Building a superpotential for the Morse potential, one function at a time

In the continuum in three dimensions, H = −∇² + V(r) (ħ = 1, mass ½), with V(r) = 80(5e^(−2r) − 2e^(−r)). Bound the lowest level E with ℓ = 0 and with ℓ = 1 by factorizing H. Errors are relative to the binding energy.

Bounds are rounded outwards (lower ones down, upper ones up). Errors come from the printed numbers, unless stated otherwise.

For ℓ = 0 and any φ(r), let A = d/dr − 1/r + φ. On reduced radial functions H = A†A + L, where L = V + φ′ + 2φ/r − φ², so E ≥ inf L (Barta), as A†A ≥ 0. If the solution of Au = 0 has a finite norm and energy, it gives the upper bound ⟨L⟩. Maximizing inf L is a convex problem. Of 27 candidate terms, each step adds the one that does best and can be rounded and proved in interval arithmetic, with near ties going to the shorter formula. A few of the others, picked by rank, are compared with it, using unrounded and uncertified optima. The tables give each step's bounds, L at a few radii, and the time to round and prove the lower bound. Errors are measured from the middle of the node count's interval.

1. Alone, r/√(25 + r²) leaves an error of 25%. Using r/(25 + r²) instead would make it about the same, and using r e^(−0.04r²) instead would make it about the same. With φ = 3r/√(25 + r²), L = 9/√(25 + r²) − 9r²/(25 + r²) − 3r²/(25 + r²)^(3/2) − 160e^(−r) + 400e^(−2r) ≥ −15.3, tightest at r ≈ 1.6. Here u = r exp(−3√(25 + r²)).
2. Adding r e^(−r²) removes 83% of the error. That gain would be 57% as large with r e^(−2r), under 1% with 1/√r and under 1% with a constant. With φ = 3.57r/√(25 + r²) − 8.6r e^(−r²), L = 10.71/√(25 + r²) − 12.7449r²/(25 + r²) − 3.57r²/(25 + r²)^(3/2) − 160e^(−r) + 400e^(−2r) − 25.8e^(−r²) + 17.2r²e^(−r²) + 61.404r²e^(−r²)/√(25 + r²) − 73.96r²e^(−2r²) ≥ −12.78, tightest at r ≈ 1.8 and ∞. Here u = r exp(−3.57√(25 + r²) − 4.3e^(−r²)).
3. Adding r/(25 + r²) removes 5.7% of the error. That gain would be 96% as large with r e^(−0.04r²), 47% with e^(−0.2r) and 34% with 1/r. With φ = 3r/√(25 + r²) − 9r e^(−r²) + 5r/(25 + r²), L = 9/√(25 + r²) + 15/(25 + r²) − 9r²/(25 + r²) − 33r²/(25 + r²)^(3/2) − 160e^(−r) − 35r²/(25 + r²)² + 400e^(−2r) − 27e^(−r²) + 18r²e^(−r²) + 54r²e^(−r²)/√(25 + r²) + 90r²e^(−r²)/(25 + r²) − 81r²e^(−2r²) ≥ −12.75, tightest at r ≈ 1.9.
4. Adding r e^(−2r) removes 89% of the error. That gain would be 96% as large with r/(0.25 + r²). With φ = r/√(25 + r²) − 0.2r e^(−r²) + 28.5r/(25 + r²) − 27.9r e^(−2r), φ′ = 25/(25 + r²)^(3/2) + 0.2(2r² − 1)e^(−r²) − 28.5(5 + r)(r − 5)/(25 + r²)² + 27.9(2r − 1)e^(−2r) and L ≥ −12.306, tightest at r ≈ 1.4 and 2.2.
5. Adding r e^(−0.2r) removes 73% of the error. That gain would be 98% as large with r/(1 + r²). With φ = 2.1r/√(25 + r²) + 3r e^(−r²) − 144r/(25 + r²) − 45.33r e^(−2r) + 8.9443r e^(−0.2r), φ′ = 52.5/(25 + r²)^(3/2) + (3 − 6r²)e^(−r²) + 144(5 + r)(r − 5)/(25 + r²)² + 45.33(2r − 1)e^(−2r) + 1.78886(5 − r)e^(−0.2r) and L ≥ −12.265, tightest at r ≈ 1.5 and 2.2.

A validated node count gives −12.25000 < E < −12.24999.
step | lower | error | upper | error | L(0.9) | L(1.4) | L(1.8) | L(2.2) | L(3) | time
1 | −15.3 | 25% | −3.4 | 72% | 2.5 | −14.1 | −14.9 | −12.7 | −7.9 | 30 ms
2 | −12.78 | 4.3% | −12.06 | 1.6% | −10.03 | −12.54 | −12.77 | −12.17 | −8.65 | 80 ms
3 | −12.75 | 4.1% | −12.152 | 0.80% | −10.53 | −12.24 | −12.66 | −12.35 | −9.11 | 0.1 s
4 | −12.306 | 0.46% | −12.2437 | 0.051% | −10.12 | −12.306 | −12.286 | −12.304 | −12.188 | 0.2 s
5 | −12.265 | 0.12% | 0.1 | 101% | −12.201 | −12.259 | −12.255 | −12.264 | −11.985 | 0.3 s

Refitting without one term multiplies the final unrounded error by 1.3 (r/√(25 + r²)), 3.7 (r e^(−r²)), 3.3 (r/(25 + r²)), 19 (r e^(−2r)) and 4.1 (r e^(−0.2r)). At step 5 the dual optimum (uncertified), the lowest-energy distribution that these terms can't rule out, puts probabilities 0.0486, 0.4875, 0.4625 and 0.0014 at r ≈ 1.04, 1.52, 2.20 and 6.01. Its ⟨r⟩ ≈ 1.82 and ⟨V⟩ ≈ −14.0 compare with the true 1.82 and −14.0.

For ℓ = 1, L = V + φ′ + 4φ/r − φ².

1. Alone, r/√(25 + r²) leaves an error of 20%. Using r/(25 + r²) instead would make it about the same, and using r e^(−0.04r²) instead would make it about the same. With φ = 3.7r/√(25 + r²), L = 18.5/√(25 + r²) − 13.69r²/(25 + r²) − 3.7r²/(25 + r²)^(3/2) − 160e^(−r) + 400e^(−2r) ≥ −13.9, tightest at r ≈ 1.7 and ∞. Here u = r² exp(−3.7√(25 + r²)).
2. Adding r e^(−r²) removes 47% of the error. That gain would be 33% as large with r e^(−2r). With φ = 3.57r/√(25 + r²) − 6r e^(−r²), L = 17.85/√(25 + r²) − 12.7449r²/(25 + r²) − 3.57r²/(25 + r²)^(3/2) − 160e^(−r) + 400e^(−2r) − 30e^(−r²) + 12r²e^(−r²) + 42.84r²e^(−r²)/√(25 + r²) − 36r²e^(−2r²) ≥ −12.8, tightest at r ≈ 1.5 and ∞. Here u = r² exp(−3.57√(25 + r²) − 3e^(−r²)).
3. Adding r/(25 + r²) removes 69% of the error. That gain would be 99.6% as large with r e^(−0.04r²). With φ = 3r/√(25 + r²) − 7.7r e^(−r²) + 11r/(25 + r²), L = 15/√(25 + r²) + 55/(25 + r²) − 9r²/(25 + r²) − 69r²/(25 + r²)^(3/2) − 160e^(−r) − 143r²/(25 + r²)² + 400e^(−2r) − 38.5e^(−r²) + 15.4r²e^(−r²) + 46.2r²e^(−r²)/√(25 + r²) + 169.4r²e^(−r²)/(25 + r²) − 59.29r²e^(−2r²) ≥ −11.94, tightest at r ≈ 1.1 and 2.0.

A validated node count gives −11.5613 < E < −11.5612.
step | lower | error | upper | error | L(1) | L(1.4) | L(1.8) | L(2.3) | L(3) | time
1 | −13.9 | 20% | −9.4 | 19% | −1.7 | −12.6 | −13.7 | −11.2 | −7.6 | 30 ms
2 | −12.8 | 11% | −10.99 | 4.9% | −10.1 | −12.7 | −12.5 | −10.7 | −7.4 | 60 ms
3 | −11.94 | 3.3% | −11.521 | 0.35% | −11.54 | −11.49 | −11.84 | −11.48 | −9.39 | 0.1 s

At step 3 the dual optimum (uncertified), the lowest-energy distribution that these terms can't rule out, puts probabilities 0.108, 0.889 and 0.003 at r ≈ 1.12, 1.95 and 14.2. Its ⟨r⟩ ≈ 1.90 and ⟨V⟩ ≈ −14.1 compare with the true 1.85 and −14.0.

These factorizations alone put the excitation energy between 0.30 and 0.75.